He₂³⁺ at a bond length of 0.8 in a magnetic field of 2: a two-sided bound from Temple's inequality, and the terms that raise the lower bound

An electron moves around two fixed nuclei on the z axis: A, of charge 2, at z = −0.4, and B, of charge 2, at z = 0.4. Its distances are a from A, b from B and ρ from the axis. A magnetic field of strength 2 is parallel to z. In the symmetric gauge, and with spin left out, it adds 2²/8 times the squared distance from the axis. E is the lowest level with angular momentum 0 about the z axis. In atomic units, without the constant Coulomb energy between A and B,
  H = −∇²/2 + V, with V = −2/a − 2/b + ρ²/2.
The task is to bound E from both sides, without a basis set. Proved bounds are rounded outwards at each step, starting from unrounded values. The window and the final percentages come from the printed energies, and a number after “at most” is rounded up.

Use the prolate spheroidal coordinates λ = 5(a + b)/4 and μ = 5(a − b)/4, and let p = λ² − μ², so that λ ≥ 1, −1 ≤ μ ≤ 1 and V = 2(1 − μ²)(λ² − 1)/25 − 10λ/p. The lowest state is unique and has no nodes, so it is a function of λ and μ that is even in μ. With Δ = ∇²,
  |∇λ|² = 25(λ² − 1)/(4p), |∇μ|² = 25(1 − μ²)/(4p), ∇λ·∇μ = 0, Δλ = 25λ/(2p), Δμ = −25μ/(2p).

Let E₁ be the next level among states of this form, or the start of their continuum if there is none. On these states (H − E)(H − E₁) ≥ 0, as no level lies between. For a trial state with mean ⟨H⟩ < E₁ and variance σ² = ⟨H²⟩ − ⟨H⟩², that gives
  ⟨H⟩ − σ²/(E₁ − ⟨H⟩) ≤ E ≤ ⟨H⟩ (Temple's inequality).
E₁ may be replaced by a proved lower bound that is still above ⟨H⟩, but not by a variational estimate, which is too high. So first bound E₁ from below.

Share the kinetic energy between K = −κ∇²/2 − 2/a − 2/b and L = −η²∇²/2 + ρ²/2, with κ + η² = 1.
Take K first. In every state of this symmetry ⟨1/a⟩ = ⟨1/b⟩, so both nuclei may be put at A. Dropping the condition on parity can then only lower each level. The result is hydrogen-like, with levels −8/(κn²), and among all states with this angular momentum about the axis there is one with n = 1 below those with n = 2. So its two lowest levels are at least K₀ = −8/κ and K₁ = −2/κ.
Now take L. This is an oscillator with frequencies η across the axis and 0 along it. Motion along the axis is free, so the spectrum is continuous from its lowest point. So its two lowest levels are at least L₀ = η and L₁ = η.
By Weyl's inequality, E₁ is at least K₁ + L₀ and at least K₀ + L₁. Scan η from 0 to 0.95 in steps of 0.05. Some of the results, including the best, are:
  η | K₁ + L₀ | K₀ + L₁
  0 | −2.00 | −8.00
  0.3 | −1.90 | −8.50
  0.6 | −2.53 | −11.90
  0.9 | −9.63 | −41.21
  0.2 | −1.89 | −8.14
The best is η = 0.2, which proves E₁ ≥ −1.89.

So use E₁ ≥ −1.89. Now take ψ = P exp(−S). For any function g,
  H(g exp(−S)) = (Wg + ∇S·∇g − Δg/2) exp(−S), with W = V + ΔS/2 − |∇S|²/2.
The variance is the mean square of Hψ/ψ − ⟨H⟩, the deviation of the local energy. Each round shows how much of it lies in a few regions, but chooses its term by scanning a fixed list of 16 terms for P and 4 for S. A constant in a denominator is tried at two values, and the better is used. Terms are ranked by the lower bound that they give. The best term, one of the next four, the one with the lowest ⟨H⟩ and a few drawn at random are shortlisted and optimized more thoroughly, and the best of them is kept. A large variational calculation, which is no part of the proof, is done first to set the regions and the constants, to measure gains and to judge when to stop.
The tables below are only computed. Those of the shortlists use unrounded values, and leave out near-ties with the best. For each state that is kept, P is optimized again after S is rounded, and ⟨H⟩ and σ² are enclosed by quadrature with rigorous error bounds.

Start with S = 1.2λ and P = 1. The local energy is
  W = −4.5(λ² − 1)/p + 0.08(1 − μ²)(λ² − 1) − 2.5λ/p,
so its mean and variance follow from those of its terms, which are shown rounded:
  term | mean | covariances with the terms so far
  (λ² − 1)/p | 0.63910 | 0.06573
  (1 − μ²)(λ² − 1) | 1.7297 | 0.2834, 5.168
  λ/p | 0.76692 | −0.0532, −0.493, 0.2068
Then ⟨H⟩ ≈ −4.6549 and σ² ≤ 1.46. Temple's correction is at most 1.46/2.76 ≤ 0.529, which proves −5.184 ≤ E ≤ −4.654.

Round 1. Of four regions, which may overlap, those with the most variance are:
  region | probability | share of σ² | mean deviation there
  min(a, b) < 0.2 | 7% | 59% | −2.1
  λ < 1.1 | 9% | 46% | 0.7
  μ² < 0.006 | 9% | 6% | 0.77
With S = αλ, some shortlisted terms for P have these values of ∇S·∇g − Δg/2:
  g = μ²: 25(3μ² − 1)/(4p)
  g = λ: (25α(λ² − 1) − 25λ)/(4p)
  g = λ(1 − μ²)(λ² − 1): (25(3λ − 5λ³ − λμ² + 3λ³μ²) + 25α(1 − 4λ² − μ² + 3λ⁴ + 4λ²μ² − 3λ⁴μ²))/(4p)
  g = (1 − μ²)(λ² − 1): (50(μ² − λ²) − 50α(λ − λ³ − λμ² + λ³μ²))/(4p)
With all the parameters optimized again for each shortlisted term:
  term | its coefficient | ⟨H⟩ | σ² | lower bound
  λμ² in S | −0.24 | −4.71066 | 0.215 | −4.7869
  μ² in P | 0.30 | −4.71955 | 0.0689 | −4.7439
  λ in P | no gain (meaning under about 1% of what is left to gain)
  λ(1 − μ²)(λ² − 1) in P | 0.0055 | −4.63540 | 1.47 | −5.172
  (1 − μ²)(λ² − 1) in P | 0.048 | −4.60597 | 1.49 | −5.156
Keep μ² in P. Rounded, S = 1.14λ and P = 1 + 0.3μ².
Then ⟨H⟩ ≈ −4.72004 and σ² ≤ 0.0676. Temple's correction is at most 0.0676/2.83 ≤ 0.0239, which proves −4.7440 ≤ E ≤ −4.7200.

Round 2. Of four regions, which may overlap, those with the most variance are:
  region | probability | share of σ² | mean deviation there
  min(a, b) < 0.2 | 8% | 11% | 0.02
  λ > 2.69 | 11% | 63% | 0.50
  μ² < 0.006 | 8% | 11% | within ±0.005
With S = αλ, some shortlisted terms for P have these values of ∇S·∇g − Δg/2:
  g = λ²: (25 − 50αλ − 75λ² + 50αλ³)/(4p)
With all the parameters optimized again for each shortlisted term:
  term | its coefficient | ⟨H⟩ | σ² | lower bound
  μ⁴ in S | −0.012 | −4.71898 | 0.0670 | −4.7427
  λ² in P | −0.025 | −4.73083 | 0.0135 | −4.7356
  λ in P | −0.15 | −4.73044 | 0.0181 | −4.7368
  λμ² in S | −0.054 | −4.72228 | 0.0510 | −4.7403
Keep λ² in P. Rounded, S = 1.08λ and P = 1 + 0.3μ² − 0.025λ².
Then ⟨H⟩ ≈ −4.730802 and σ² ≤ 0.0138. Temple's correction is at most 0.0138/2.84 ≤ 0.00486, which proves −4.73567 ≤ E ≤ −4.73080.

Round 3. Of four regions, which may overlap, those with the most variance are:
  region | probability | share of σ² | mean deviation there
  min(a, b) < 0.2 | 8% | 29% | 0.08
  λ < 1.1 | 8% | 23% | 0.07
  λ > 2.69 | 9% | 36% | 0.06
With S = αλ, some shortlisted terms for P have these values of ∇S·∇g − Δg/2:
  g = λμ⁴: (75λ(3μ⁴ − 2μ²) + 25αμ⁴(λ² − 1))/(4p)
  g = μ⁴: 25(5μ⁴ − 3μ²)/(2p)
  g = λ³: (75(λ − 2λ³) + 75α(λ⁴ − λ²))/(4p)
  g = μ⁶: 75(7μ⁶ − 5μ⁴)/(4p)
  g = 1/λ²: (75/λ⁴ + 50α/λ³ − 25/λ² − 50α/λ)/(4p)
With all the parameters optimized again for each shortlisted term:
  term | its coefficient | ⟨H⟩ | σ² | lower bound
  μ⁴ in S | −0.014 | −4.730685 | 0.00904 | −4.73387
  λμ⁴ in P | 0.019 | −4.731222 | 0.00629 | −4.73344
  μ⁴ in P | 0.020 | −4.730731 | 0.00871 | −4.73380
  λ³ in P | 0.0043 | −4.731659 | 0.00759 | −4.73433
  μ⁶ in P | 0.011 | −4.730728 | 0.00931 | −4.73401
  1/λ² in P | −0.019 | −4.731051 | 0.0109 | −4.73490
Keep λμ⁴ in P, although λ³ in P gives a lower ⟨H⟩. Rounded, S = 1.086λ and P = 1 + 0.27μ² − 0.0244λ² + 0.02λμ⁴.
Then ⟨H⟩ ≈ −4.731216 and σ² ≤ 0.00636. Temple's correction is at most 0.00636/2.84 ≤ 0.00224, which proves −4.73346 ≤ E ≤ −4.73121.

Round 4. Of four regions, which may overlap, those with the most variance are:
  region | probability | share of σ² | mean deviation there
  λ < 1.1 | 8% | 10% | 0.075
  λ > 2.69 | 9% | 57% | 0.07
  μ² < 0.006 | 8% | 11% | 0.031
With all the parameters optimized again for each shortlisted term:
  term | its coefficient | ⟨H⟩ | σ² | lower bound
  1/(3 + λ + μ) + 1/(3 + λ − μ) in P | −0.51 | −4.731437 | 0.00301 | −4.73250
  μ² in S | no gain
  λ³ in P | 0.0041 | −4.731874 | 0.00136 | −4.73235
  1/λ² in P | −0.021 | −4.731516 | 0.00314 | −4.73262
  (1 − μ²)(λ² − 1) in P | −0.0025 | −4.731340 | 0.00583 | −4.73339
Keep λ³ in P. Rounded, S = 1.05λ and P = 1 + 0.27μ² − 0.046λ² + 0.018λμ⁴ + 0.004λ³.
Then ⟨H⟩ ≈ −4.7318812 and σ² ≤ 0.00137. Temple's correction is at most 0.00137/2.84 ≤ 4.83×10⁻⁴, which proves −4.732365 ≤ E ≤ −4.731881.

Round 5. Of four regions, which may overlap, those with the most variance are:
  region | probability | share of σ² | mean deviation there
  min(a, b) < 0.2 | 8% | 28% | 0.019
  λ < 1.1 | 8% | 34% | 0.050
  λ > 2.69 | 9% | 17% | 0.006
With S = αλ, some shortlisted terms for P have these values of ∇S·∇g − Δg/2:
  g = μ²/λ: (−25/λ + 25μ²/λ³ + 25αμ²/λ² + 75μ²/λ − 25αμ²)/(4p)
  g = (1 − μ²)²(λ² − 1)²: (100αλ(1 − μ²)²(λ² − 1)² − 200λ²(1 − μ²)²(λ² − 1) − 200μ²(1 − μ²)(λ² − 1)²)/(4p)
With all the parameters optimized again for each shortlisted term:
  term | its coefficient | ⟨H⟩ | σ² | lower bound
  μ² in S | −0.040 | −4.7317972 | 0.00115 | −4.732200
  λ(1 − μ²)(λ² − 1) in P | −0.00022 | −4.7318768 | 0.00134 | −4.732348
  μ⁴ in P | 0.016 | −4.7318236 | 9.47×10⁻⁴ | −4.732157
  μ²/λ in P | 0.013 | −4.7318745 | 0.00118 | −4.732291
  λμ² in S | 0.017 | −4.7318638 | 0.00105 | −4.732234
  (1 − μ²)²(λ² − 1)² in P | −0.000043 | −4.7318763 | 0.00133 | −4.732343
Keep μ⁴ in P, although λ(1 − μ²)(λ² − 1) in P gives a lower ⟨H⟩. Rounded, S = 1.04λ and P = 1 + 0.265μ² − 0.049λ² + 0.006λμ⁴ + 0.00445λ³ + 0.015μ⁴.
Then ⟨H⟩ ≈ −4.7318324 and σ² ≤ 9.37×10⁻⁴. Temple's correction is at most 9.37×10⁻⁴/2.84 ≤ 3.30×10⁻⁴, which proves −4.732163 ≤ E ≤ −4.731832.

Round 6. Of four regions, which may overlap, those with the most variance are:
  region | probability | share of σ² | mean deviation there
  min(a, b) < 0.2 | 8% | 8% | −0.001
  λ < 1.1 | 8% | 12% | 0.030
  λ > 2.69 | 9% | 64% | −0.019
With all the parameters optimized again for each shortlisted term:
  term | its coefficient | ⟨H⟩ | σ² | lower bound
  μ⁶ in P | no gain
  λ(1 − μ²)(λ² − 1) in P | −0.00058 | −4.7318823 | 6.82×10⁻⁴ | −4.732122
  μ⁴ in S | no gain
  μ² in S | 0.048 | −4.7318645 | 7.80×10⁻⁴ | −4.732139
  1/λ² in P | −0.0075 | −4.7318152 | 7.60×10⁻⁴ | −4.732083
  (1 − μ²)(λ² − 1) in S | 0.0058 | −4.7318843 | 6.11×10⁻⁴ | −4.732099
Keep 1/λ² in P, although (1 − μ²)(λ² − 1) in S gives a lower ⟨H⟩. Rounded, S = 1.05λ and P = 1 + 0.265μ² − 0.0468λ² + 0.006λμ⁴ + 0.0041λ³ + 0.015μ⁴ − 0.0065/λ².
Then ⟨H⟩ ≈ −4.7318039 and σ² ≤ 8.03×10⁻⁴. Temple's correction is at most 8.03×10⁻⁴/2.84 ≤ 2.83×10⁻⁴, which proves −4.732087 ≤ E ≤ −4.731803.

Round 7. Of four regions, which may overlap, those with the most variance are:
  region | probability | share of σ² | mean deviation there
  min(a, b) < 0.2 | 8% | 4% | 0.013
  λ > 2.69 | 9% | 83% | −0.031
  μ² < 0.006 | 8% | 5% | 0.011
With S = αλ, some shortlisted terms for P have these values of ∇S·∇g − Δg/2:
  g = λ²μ²: (25(μ² − λ²) + 50α(λ³μ² − λμ²))/(4p)
With all the parameters optimized again for each shortlisted term:
  term | its coefficient | ⟨H⟩ | σ² | lower bound
  λ(1 − μ²)(λ² − 1) in P | −0.00082 | −4.7319027 | 3.46×10⁻⁴ | −4.732024
  λ in P | −0.033 | −4.7318451 | 6.43×10⁻⁴ | −4.732071
  μ² in S | 0.079 | −4.7318871 | 4.26×10⁻⁴ | −4.732037
  λμ² in S | no gain
  λ²μ² in P | 0.0042 | −4.7319208 | 2.38×10⁻⁴ | −4.732004
  (1 − μ²)(λ² − 1) in S | 0.0081 | −4.7319061 | 2.68×10⁻⁴ | −4.732000
  μ²/λ in P | 0.0037 | −4.7318195 | 7.41×10⁻⁴ | −4.732080
Keep (1 − μ²)(λ² − 1) in S, although λ²μ² in P gives a lower ⟨H⟩. Rounded, S = 1.06λ + 0.008(1 − μ²)(λ² − 1) and P = 1 + 0.265μ² − 0.0358λ² − 0.0068λμ⁴ + 0.00273λ³ + 0.0294μ⁴ − 0.0104/λ².
Then ⟨H⟩ ≈ −4.73190399 and σ² ≤ 2.78×10⁻⁴. Temple's correction is at most 2.78×10⁻⁴/2.84 ≤ 9.79×10⁻⁵, which proves −4.7320019 ≤ E ≤ −4.7319039.

Round 8. Of four regions, which may overlap, those with the most variance are:
  region | probability | share of σ² | mean deviation there
  λ < 1.1 | 8% | 5% | 0.002
  λ > 2.69 | 9% | 77% | −0.007
  μ² < 0.006 | 8% | 5% | 0.001
With S = αλ + β(1 − μ²)(λ² − 1), some shortlisted terms for P have these values of ∇S·∇g − Δg/2:
  g = μ⁶: (75(7μ⁶ − 5μ⁴) + 300β(λ² − 1)(μ⁸ − μ⁶))/(4p)
  g = λ(1 − μ²)(λ² − 1): (25(3λ − 5λ³ − λμ² + 3λ³μ²) + 25α(1 − 4λ² − μ² + 3λ⁴ + 4λ²μ² − 3λ⁴μ²) + 50β(λ − 4λ³ + 3λ⁵ + 4λ³μ² − λμ⁴ − 4λ⁵μ² + λ⁵μ⁴))/(4p)
  g = μ²/λ: (25(4μ² − 1)/λ − 25μ²(λ² − 1)/λ³ + 150β(λ² − 1)(μ⁴ − μ²)/λ − 25αμ²(λ² − 1)/λ²)/(4p)
With all the parameters optimized again for each shortlisted term:
  term | its coefficient | ⟨H⟩ | σ² | lower bound
  λμ² in S | 0.017 | −4.73193463 | 1.02×10⁻⁴ | −4.7319704
  1/(3 + λ + μ) + 1/(3 + λ − μ) in P | −0.67 | −4.73193514 | 7.73×10⁻⁵ | −4.7319624
  μ⁶ in P | no gain
  λ(1 − μ²)(λ² − 1) in P | −0.00059 | −4.73193339 | 1.30×10⁻⁴ | −4.7319791
  μ²/λ in P | 0.0092 | −4.73191927 | 1.92×10⁻⁴ | −4.7319869
Keep 1/(3 + λ + μ) + 1/(3 + λ − μ) in P. Rounded, S = 1.22λ + 0.02(1 − μ²)(λ² − 1) and P = 1 + 0.2072μ² + 0.0075λ² − 0.0082λμ⁴ − 0.0018λ³ + 0.025μ⁴ + 0.0005/λ² − 0.675(1/(3 + λ + μ) + 1/(3 + λ − μ)).
Then ⟨H⟩ ≈ −4.73193477 and σ² ≤ 7.90×10⁻⁵. Temple's correction is at most 7.90×10⁻⁵/2.84 ≤ 2.79×10⁻⁵, which proves −4.7319627 ≤ E ≤ −4.7319347.
Only eight rounds were planned, so stop here.

The window is 2.8×10⁻⁵ wide, at most 4.9×10⁻⁶ of the binding energy below the continuum at 1. The large variational calculation gives E ≈ −4.7319464 and E₁ ≤ −0.75 (computed). So 58% of the window lies below E, and a better bound on E₁ could cut Temple's correction by at most 29%.